Consistent marginals for the spin-½ XX AB₂ chain

Each cell n ∈ ℤ has spins aₙ, bₙ and cₙ of length ½ (ħ = 1), and

H = Σₙ [aˣₙbˣₙ + aʸₙbʸₙ + aˣₙcˣₙ + aʸₙcʸₙ + bˣₙaˣₙ₊₁ + bʸₙaʸₙ₊₁ + cˣₙaˣₙ₊₁ + cʸₙaʸₙ₊₁].

Bound the ground-state energy per cell, e, by requiring a cluster's density matrix to look translation invariant.

Gaps and percentages come from the printed, rounded numbers, unless stated otherwise.

On the consecutive sites b₁, c₁, a₂, b₂, c₂, a₃, b₃ (written b₁…b₃), sharing each term equally among its copies gives

K = (1/2) (aˣ₂bˣ₂ + aʸ₂bʸ₂ + aˣ₃bˣ₃ + aʸ₃bʸ₃ + bˣ₁aˣ₂ + bʸ₁aʸ₂ + bˣ₂aˣ₃ + bʸ₂aʸ₃ + cˣ₁aˣ₂ + cʸ₁aʸ₂ + cˣ₂aˣ₃ + cʸ₂aʸ₃) + aˣ₂cˣ₂ + aʸ₂cʸ₂,

whose translates add up to H. The sectors of K begin at −1.22224 for total Sᶻ = ±½ (35 states), −1.111 for ±3/2 (21), −0.733 for ±5/2 (7) and 0 for ±7/2 (1). So e ≥ −1.2223 (bounds are verified and rounded outwards). Averaged over translations, the true state has the same reduced density matrix (marginal) on b₁…b₂ and b₂…b₃, and minimizing ⟨K⟩ under that condition raises the bound to −1.1954. To see what matters, each row below requires one more operator to have the same mean on all its copies in the cluster. Each was picked for its gain and simplicity, from up to 13 tried at that step.

operator | copies' means in the previous optimal density matrix | e ≥ | part of the full gain so far | lost if only this row is dropped (from unrounded values)
aˣₙbˣₙ + aʸₙbʸₙ | −0.269, −0.345 | −1.2140 | 31% | 28%
bᶻₙaᶻₙ₊₁ | −0.047, −0.088 | −1.2100 | 46% | 50%
cᶻₙaᶻₙ₊₁ | −0.042, −0.075 | −1.2062 | 60% | 3%
cˣₙbˣₙ₊₁ + cʸₙbʸₙ₊₁ | 0.277, 0.236 | −1.2043 | 67% | 28%
cˣₙaˣₙ₊₁ + cʸₙaʸₙ₊₁ | −0.287, −0.297 | −1.2027 | 73% | 17%
cᶻₙbᶻₙ₊₁ | −0.019, −0.035 | −1.1991 | 86% | 14%
aᶻₙbᶻₙ | −0.066, −0.056 | −1.1981 | 90% | 4%

The multipliers of these conditions add terms that cancel between translates. Rounded, they give the certificate

K′ = 1.1 (aˣ₂bˣ₂ + aʸ₂bʸ₂) − 0.1 (aˣ₃bˣ₃ + aʸ₃bʸ₃) + aˣ₂cˣ₂ + aʸ₂cʸ₂ + 0.5 (bˣ₁aˣ₂ + bʸ₁aʸ₂) + 0.5 (bˣ₂aˣ₃ + bʸ₂aʸ₃) + cˣ₁aˣ₂ + cʸ₁aʸ₂ + 0.45 bᶻ₁aᶻ₂ − 0.45 bᶻ₂aᶻ₃ − 0.2 cᶻ₁aᶻ₂ + 0.2 cᶻ₂aᶻ₃ + 0.5 (cˣ₁bˣ₂ + cʸ₁bʸ₂) − 0.5 (cˣ₂bˣ₃ + cʸ₂bʸ₃) + 0.35 cᶻ₁bᶻ₂ − 0.35 cᶻ₂bᶻ₃ − 0.15 aᶻ₂bᶻ₂ + 0.15 aᶻ₃bᶻ₃.

The sectors of K′ begin at −1.19963 for total Sᶻ = ±½, −1.113 for ±3/2, −0.899 for ±5/2 and 0 for ±7/2. So e ≥ −1.1997. The last row's −1.1981 uses the multipliers before rounding, and the full −1.1954 uses all the conditions, in separate certificates.

Matrix-product states of bond dimension χ give e ≤ −1.120 (χ = 2), −1.154 (χ = 4) and −1.157 (χ = 8 to 32). The best product state found has −1.000, so the correlation energy is about 0.157. The table's three lower bounds impose no condition, equal means for the terms of H, and equal marginals. The gap from the third to −1.157 is given relative to the correlation energy.

best cluster tried of each length | states | no condition | terms of H | marginals | gap | time
a₁…a₂ | 16 | −1.415 | −1.415 | −1.415 | 164% | 0.3 s
b₁…c₂ | 32 | −1.225 | −1.225 | −1.225 | 43% | 0.04 s
a₁…c₂ | 64 | −1.249 | −1.225 | −1.225 | 43% | 0.06 s
b₁…b₃ | 128 | −1.2223 | −1.208 | −1.1954 | 24% | 0.1 s
a₁…b₃ | 256 | −1.244 | −1.199 | −1.194 | 24% | 0.3 s
a₁…c₃ | 512 | −1.208 | −1.184 | −1.182 | 16% | 0.6 s
b₁…b₄ | 1024 | −1.205 | −1.184 | −1.179 | 14% | 6 s

Hence −1.179 ≤ e ≤ −1.157. The lower bound comes from the marginals on b₁…b₄, by a separate certificate that is not printed. On b₁…b₄, operators outside H close 19% of the gap left at −1.184.

uncertified mean (a selection) | optimum on 7 spins | on 10 | trial state
aˣₙbˣₙ + aʸₙbʸₙ | −0.302 | −0.298 | −0.289
aˣₙcˣₙ + aʸₙcʸₙ | −0.299 | −0.293 | −0.289
bˣₙaˣₙ₊₁ + bʸₙaʸₙ₊₁ | −0.300 | −0.294 | −0.289
cˣₙaˣₙ₊₁ + cʸₙaʸₙ₊₁ | −0.294 | −0.295 | −0.289
bᶻₙaᶻₙ₊₁ | −0.063 | −0.058 | −0.058
cᶻₙaᶻₙ₊₁ | −0.056 | −0.058 | −0.058
cˣₙbˣₙ₊₁ + cʸₙbʸₙ₊₁ | 0.269 | 0.260 | 0.241
cᶻₙbᶻₙ₊₁ | −0.028 | −0.023 | −0.014

The optimum has entropy 1.04 bits on b₁…b₃ but 1.65 on b₁…b₂, a drop that no translation-invariant state can have. On b₁…b₄ the drop is 1.4 bits.